Sturmian bounds for H₉⁸⁺ as a centred square prism

Nucleus 1 (charge 1) is at (0,0,0); nuclei 2–5 (charge 1) are at height z = 4.8, 2.8 from the z axis, at azimuths 0°, 90°, 180° and 270°; nuclei 6–9 (charge 1) are at height z = −4.8, 2.8 from the z axis, at azimuths 0°, 90°, 180° and 270°. They are held fixed. An electron in ℝ³, at distances r₁, …, r₉ from them, has H = −½Δ − 1/r₁ − … − 1/r₉ in atomic units. We enclose its ground energy E.

Bounds are rounded outwards (lower ones down, upper ones up), and the ratios Mv/v up for E's lower bound and down for its upper one. Gaps and percentages of −E come from the printed bounds.

The point group D₄h makes the sites within {2–9} equivalent. The table gives the distances Rᵢⱼ, the potential of the other charges Zⱼ, and ⟨H⟩ (rounded up) in each nucleus's own 1s orbital. Distances, overlaps and matrices are shown rounded, but used unrounded.
site | to 1 | to 2–9 | Σ Zⱼ/Rᵢⱼ | 1s energy
1 | – | 5.56 (×8) | 1.44 | −1.93
2 | 5.56 | 3.96 (×2), 5.6, 9.6, 10.4 (×2), 11.1 | 1.25 | −1.74
Site 1 gives E ≤ −1.93, and merging all 9 units of charge gives E ≥ −40.5.

In the inner product of −½Δ + k²/2, k/rᵢ = Σₙ Pᵢₙ/n, where Pᵢₙ projects on the n² Sturmians of shell n about site i (hydrogen orbitals, all with exponent k). So H ≥ −k²/2 exactly when K = Σ ZᵢPᵢₙ/n is at most k (Birman–Schwinger). Past shell N, replacing 1/n by 1/(N+1) raises K and gives a lower bound on E, while replacing it by 0 gives an upper bound. As Σₙ Pᵢₙ = 1, either leaves a finite matrix.

For N = 1, K ≤ 4.5 + ½Σ ZᵢPᵢ₁, and that sum's nonzero eigenvalues are those of Mᵢⱼ = S(Rᵢⱼ)Zⱼ, with the overlap S(R) = (1+kR)e^(−kR). For a positive v, the top one lies between the least and greatest (Mv)ᵢ/vᵢ (Collatz–Wielandt). At k = 5.1, S(3.96) = 3.6×10⁻⁸ and the rest are under 0.0005. With v = 1 the greatest ratio is 1.001. So K ≤ 4.5 + 1.001/2 ≤ 5.1, and E ≥ −13.005.
For the upper bound, K ≥ Σ ZᵢPᵢ₁. At k = 1.13, S(3.96) = 0.062, S(5.56) = 0.014, S(5.6) = 0.013 and the rest are under 0.0005. With v = 1 on {2–9} alone the least ratio is 1.138. So K reaches 1.138 ≥ 1.13, and E ≤ −0.63845.

More shells, with k tuned, give these bounds in interval arithmetic. Only functions invariant under D₄h are needed, as the ground state is positive.
N | functions | tail 9/(N+1) | lower | upper | gap/(−E) | time
1 | 2 | 9/2 | −12.6 | −0.6 | 615% | 30 ms
2 | 6 | 3 | −6.73 | −0.81 | 303% | 20 ms
3 | 14 | 9/4 | −4.51 | −1.06 | 177% | 30 ms
4 | 26 | 9/5 | −3.39 | −1.28 | 108% | 50 ms
6 | 70 | 9/7 | −2.41 | −1.54 | 45% | 40 ms
8 | 146 | 1 | −2.10 | −1.85 | 13% | 70 ms
12 | 432 | 9/13 | −1.976 | −1.933 | 2.2% | 0.5 s
16 | 956 | 9/17 | −1.965 | −1.947 | 0.92% | 2.0 s
20 | 1790 | 3/7 | −1.9607 | −1.9520 | 0.45% | 9.3 s
From N = 12 to 20 the gap falls like N^−3.1. The upper bound passes site 1's −1.93 by N = 12. An uncertified Ritz calculation in 387 Gaussians gives −1.9570.

A cut only misprices the weight beyond it. Here, uncertified, are the N = 20 trial state's weights ⟨Pᵢₙ⟩ in percent, the Gaussians' ⟨1/rᵢ⟩ = −∂E/∂Zᵢ, and the same derivative of the N = 2 lower bound.
site | n=1 | 2 | 3 | 4 | 5 | 6 | 7 | 8 | 9 | n>9 | ⟨1/rᵢ⟩ | at N=2
1 | 48.1 | 24.9 | 8.4 | 5.0 | 5.3 | 4.4 | 2.1 | 0.4 | 0.5 | 0.9 | 0.803 | 1.22
2 | 1.0 | 1.4 | 2.8 | 6.0 | 11.2 | 17.8 | 21.7 | 16.3 | 7.2 | 14.6 | 0.195 | 1.53
So ⟨−½Δ⟩ ≈ −1.957 + 0.803 + 8×0.195 ≈ 0.41. Cutting only some sites from 12 shells to 2 drops the lower bound from −1.976 to −6.723 for {2–9} (243% of −E) and −2.174 for {1} (10%).

Multiplying every length by t, at N = 12, with the nuclear repulsion U ≥ 5.721/t:
t | E | gap/(−E) | E + U at least
0.25 | [−6.2547, −6.2488] | 0.094% | 16.6
0.5 | [−3.514, −3.502] | 0.34% | 7.92
0.75 | [−2.492, −2.468] | 0.97% | 5.13
1 | [−1.976, −1.933] | 2.2% | 3.74
1.25 | [−1.691, −1.616] | 4.6% | 2.88
1.5 | [−1.53, −1.40] | 9.3% | 2.28
2 | [−1.38, −1.11] | 24% | 1.48